Two-electron density-matrix bounds for BeBH₂ with Be–B at 3 Å, (3e, 6o)

The model geometry is planar C2v, with these bond lengths in Å: Be–B 1.79; each B–H 1.21. Angle: H1–B–H2 127°. From there Be–B is set to 3 Å, the pieces moving rigidly. H is the Coulomb Hamiltonian of 3 electrons in the 6 natural orbitals of a ²A₁ CASSCF/cc-pVDZ solution, with 4 inner orbitals (3 a₁, 1 b₂) kept full. This finite model is defined by its integrals in double precision, and its lower bounds say nothing about the continuum.

Orbitals (C2v labels; main atomic weights; outer means beyond the valence shells):
1 (a₁): σ(Be–B); Be 2s 85%, B 2p 12%
2 (a₁): σ*(Be–B); B 2p 58%, B 2s 16%
3 (a₁): Be 2p
4 (b₁): Be 2pπ
5 (b₂): Be 2p
6 (b₁): partly outer B p

The determinant Φ with occupations |210000⟩ and unpaired spins up lies at −40.3155 hartree. E is H's lowest doublet eigenvalue, in millihartree (mEh) from there, and −E will be called the correlation energy. How closely does each positivity condition bound E, and what does it forbid?

Energy bounds are rounded outwards (lower ones down, upper ones up). The gaps and percentages that follow come from the printed numbers, and are rounded up where marked ≤ and down where marked ≥.

⟨H⟩ is linear in the one- and two-electron density matrices (the moments), so its minimum under conditions that every state obeys is a lower bound, here certified in interval arithmetic. The minimizing moments are called the optimum. With annihilators a, occupations n = a†a and their total N, ⟨B†B⟩ ≥ 0 for any linear combination B of monomials aa (D), a†a† (Q) or a†a (G). For aaa (T1) or a†aa (T2), the three-electron terms cancel in ⟨B†B + BB†⟩ ≥ 0. With S_z = S = 1/2, the sum rules are ⟨X(N↑ − 2)⟩ = ⟨X(N↓ − 1)⟩ = ⟨XS₊⟩ = 0 for X = 1 or a†a. They fix 1 ↑↑, 2 ↑↓ and 0 ↓↓ electron pairs, and 6, 20 and 10 hole pairs. The 314 distinct moments fill blocks of these sizes.
operators | A₁ | A₂ | B₁ | B₂
D, Q, ΔS_z = 0 | 14 | 4 | 12 | 6
D, Q, ΔS_z = ±1 | 4 | 2 | 6 | 3
G, ΔS_z = 0 | 28 | 8 | 24 | 12
G, ΔS_z = ±1 | 14 | 4 | 12 | 6
T1, ΔS_z = ±1/2 | 27 | 18 | 28 | 17
T1, ΔS_z = ±3/2 | 4 | 6 | 6 | 4
T2, ΔS_z = ±1/2 | 99 | 54 | 96 | 57
T2, ΔS_z = ±3/2 | 27 | 18 | 28 | 17

H couples Φ by V = 76 mEh to a function with occupations |111000⟩ that lies Δ = 314 above it, so those two alone reach about Δ/2 − √(V² + Δ²/4) = −17. Full CI (23 ²A₁ functions) gives a state Ψ with the leading weights |210000⟩ 0.879, |111000⟩ 0.044, |010200⟩ 0.023, |010020⟩ 0.022, |012000⟩ 0.014, |100020⟩ 0.0067 and occupations 1.817, 0.987, 0.075, 0.060, 0.059, 0.003. Ψ proves E ≤ −52.6926 and is numerically exact, so a lower bound's gap to that is its own slack. Among cheaper upper bounds, CISD (18 functions) gives −52.07, with excitations counted by orbital occupations.

In the ladder, Pauli caps each spin orbital at one electron. An eigenvalue is the least value of a condition's mean square over B with coefficients of norm 1, and the last column has those below −10⁻⁵ of the next two conditions, at each optimum.
conditions | E ≥ | gap | gap over −E | seconds | eigenvalues
D | −153.4 | 100.7074 | 191% | 0.08 | Q −0.49, G −0.76
D+Pauli | −153.4 | 100.7074 | 191% | 0.09 | Q −0.49, G −0.76
DQ | −60.83 | 8.1374 | 15% | 0.1 | G −0.061, T1 −0.055
DG | −52.7623 | 0.0697 | 0.13% | 0.2 | T1 −0.00014
DQG | −52.7623 | 0.0697 | 0.13% | 0.3 | T1 −0.00014, T2 −0.0014
DQG+T1 | −52.7582 | 0.0656 | 0.12% | 0.6 | T2 −0.0013
DQG+T2 | −52.6927 | 0.0001 | ≤ 0.00019% | 1.5 | –
DQG+T1+T2 | −52.6927 | 0.0001 | ≤ 0.00019% | 1.9 | –

The D+Pauli optimum violates Q, for example on orbitals 1 [σ(Be–B)] and 2 [σ*(Be–B)]. Take B₁ = a†₁↑a†₁↓ and B₂ = a†₂↑a†₂↓.
rounded mean of | Ψ | D+Pauli
B₁†B₁ = (1−n₁↑)(1−n₁↓) = 1 − n₁↑ − n₁↓ + n₁↑n₁↓ | 0.062 | 0.139
B₂†B₂ = (1−n₂↑)(1−n₂↓) = 1 − n₂↑ − n₂↓ + n₂↑n₂↓ | 0.015 | 0.102
B₁†B₂ = a₁↓a₁↑a†₂↑a†₂↓ = a†₂↑a†₂↓a₁↓a₁↑ | 0.000 | −0.556
In the last column the cross term's size exceeds the Cauchy–Schwarz limit √(0.139×0.102) = 0.119. For B = B₁ + B₂, ⟨B†B⟩ = 0.139 + 0.102 − 2×0.556 = −0.871, against 0.077 in Ψ. In all, Q closes 92% of the D+Pauli gap. Imposing this 2×2 block alone gives E ≥ −97.4, or 60% of the gain from Q. All of Q on these 2 orbitals gives E ≥ −74.0, or 86% of that gain.

The DQ optimum violates G, for example on orbitals 1 [σ(Be–B)] and 2 [σ*(Be–B)]. Take B₁ = a†₂↑a₁↓ and B₂ = a†₁↑a₁↓.
rounded mean of | Ψ | DQ
B₁†B₁ = n₁↓(1−n₂↑) = n₁↓ − n₁↓n₂↑ | 0.000 | 0.026
B₂†B₂ = (1−n₁↑)n₁↓ = n₁↓ − n₁↑n₁↓ | 0.007 | −0.005
B₁†B₂ = −n₁↓a†₁↑a₂↑ | −0.001 | −0.033
The last column's −0.005 for B₂ is already impossible, and the cross term makes it worse. For B = B₁ + B₂, ⟨B†B⟩ = 0.026 − 0.005 − 2×0.033 = −0.045, against 0.005 in Ψ. In all, G closes 99.1% of the DQ gap. Imposing this 2×2 block alone gives E ≥ −58.99, or 23% of the gain from G. All of G on these 2 orbitals gives E ≥ −58.04, or 35% of that gain.

Q adds next to nothing to DG.

T1 closes 5.9% of the DQG gap. Its eigenvalue −0.00014 at that optimum belongs to B = 0.75 a₄↓a₂↑a₁↑ − 0.45 a₆↓a₂↑a₁↑ − 0.31 a₄↑a₂↑a₁↓ + 0.27 a₄↑a₁↓a₁↑ − 0.18 a₆↑a₂↓a₂↑ + …

The DQG optimum violates T2, for example on orbitals 2 [σ*(Be–B)], 4 [Be 2pπ] and 6 [partly outer B p]. Take B₁ = a†₄↓a₆↑a₂↑ and B₂ = a†₄↓a₄↑a₂↑ (braces are anticommutators).
rounded mean of | Ψ | DQG
{B₁†, B₁} = n₂↑(1−n₄↓)n₆↑ + (1−n₂↑)n₄↓(1−n₆↑) = n₄↓ − n₂↑n₄↓ + n₂↑n₆↑ − n₄↓n₆↑ | 0.00629 | 0.00623
{B₂†, B₂} = n₂↑n₄↑(1−n₄↓) + (1−n₂↑)(1−n₄↑)n₄↓ | 0.00104 | 0.00089
{B₁†, B₂} = [n₂↑(1−n₄↓) − (1−n₂↑)n₄↓]a†₆↑a₄↑ = (n₂↑ − n₄↓)a†₆↑a₄↑ | −0.00254 | −0.00269
In the last column the cross term's size exceeds the Cauchy–Schwarz limit √(0.00623×0.00089) = 0.00235. For B = B₁ + 2B₂, ⟨B†B + BB†⟩ = 0.00623 + 4×0.00089 − 4×0.00269 = −0.00097, against 0.00029 in Ψ. In all, T2 closes 99.9% of the DQG gap. Imposing this 2×2 block alone gives E ≥ −52.7552, or 10% of the gain from T2. All of T2 on these 3 orbitals gives E ≥ −52.7533, or 13% of that gain.

T2 closes 99.8% of the DQG+T1 gap. Its eigenvalue −0.0013 at that optimum belongs to B = 0.52 a†₄↑a₃↑a₂↑ + 0.39 n₄↑a₆↑ − 0.31 n₄↓a₆↑ − 0.28 a†₄↑a₃↑a₁↑ + 0.26 n₃↓a₆↑ + …

The optima's moments, here and above, are uncertified. In this selection, n with no arrow counts both spins, and S is an orbital's spin.
rounded mean of | Ψ | DQG+T1+T2 | DQG+T1 | DQG | DQ
n₁ | 1.817 | 1.817 | 1.816 | 1.816 | 1.813
n₂ | 0.987 | 0.987 | 0.986 | 0.986 | 0.930
n₃ | 0.075 | 0.075 | 0.075 | 0.075 | 0.082
n₄ | 0.060 | 0.060 | 0.061 | 0.061 | 0.086
n₅ | 0.059 | 0.059 | 0.059 | 0.059 | 0.072
n₆ | 0.003 | 0.003 | 0.003 | 0.003 | 0.017
a†₄↑a†₄↓a₁↓a₁↑ | −0.143 | −0.143 | −0.143 | −0.144 | −0.177
a†₅↑a†₅↓a₁↓a₁↑ | −0.140 | −0.140 | −0.140 | −0.140 | −0.158
a†₃↑a†₃↓a₁↓a₁↑ | −0.113 | −0.113 | −0.113 | −0.113 | −0.109
S₂·S₃ | −0.022 | −0.022 | −0.022 | −0.022 | −0.022
S₁·S₂ | −0.021 | −0.021 | −0.021 | −0.021 | −0.021

So −52.6927 ≤ E ≤ −52.6926. CISD provably holds at least 52.07/52.7623 ≥ 98.6% of the correlation energy by DQG, and 52.07/52.6927 ≥ 98.8% by DQG+T1+T2.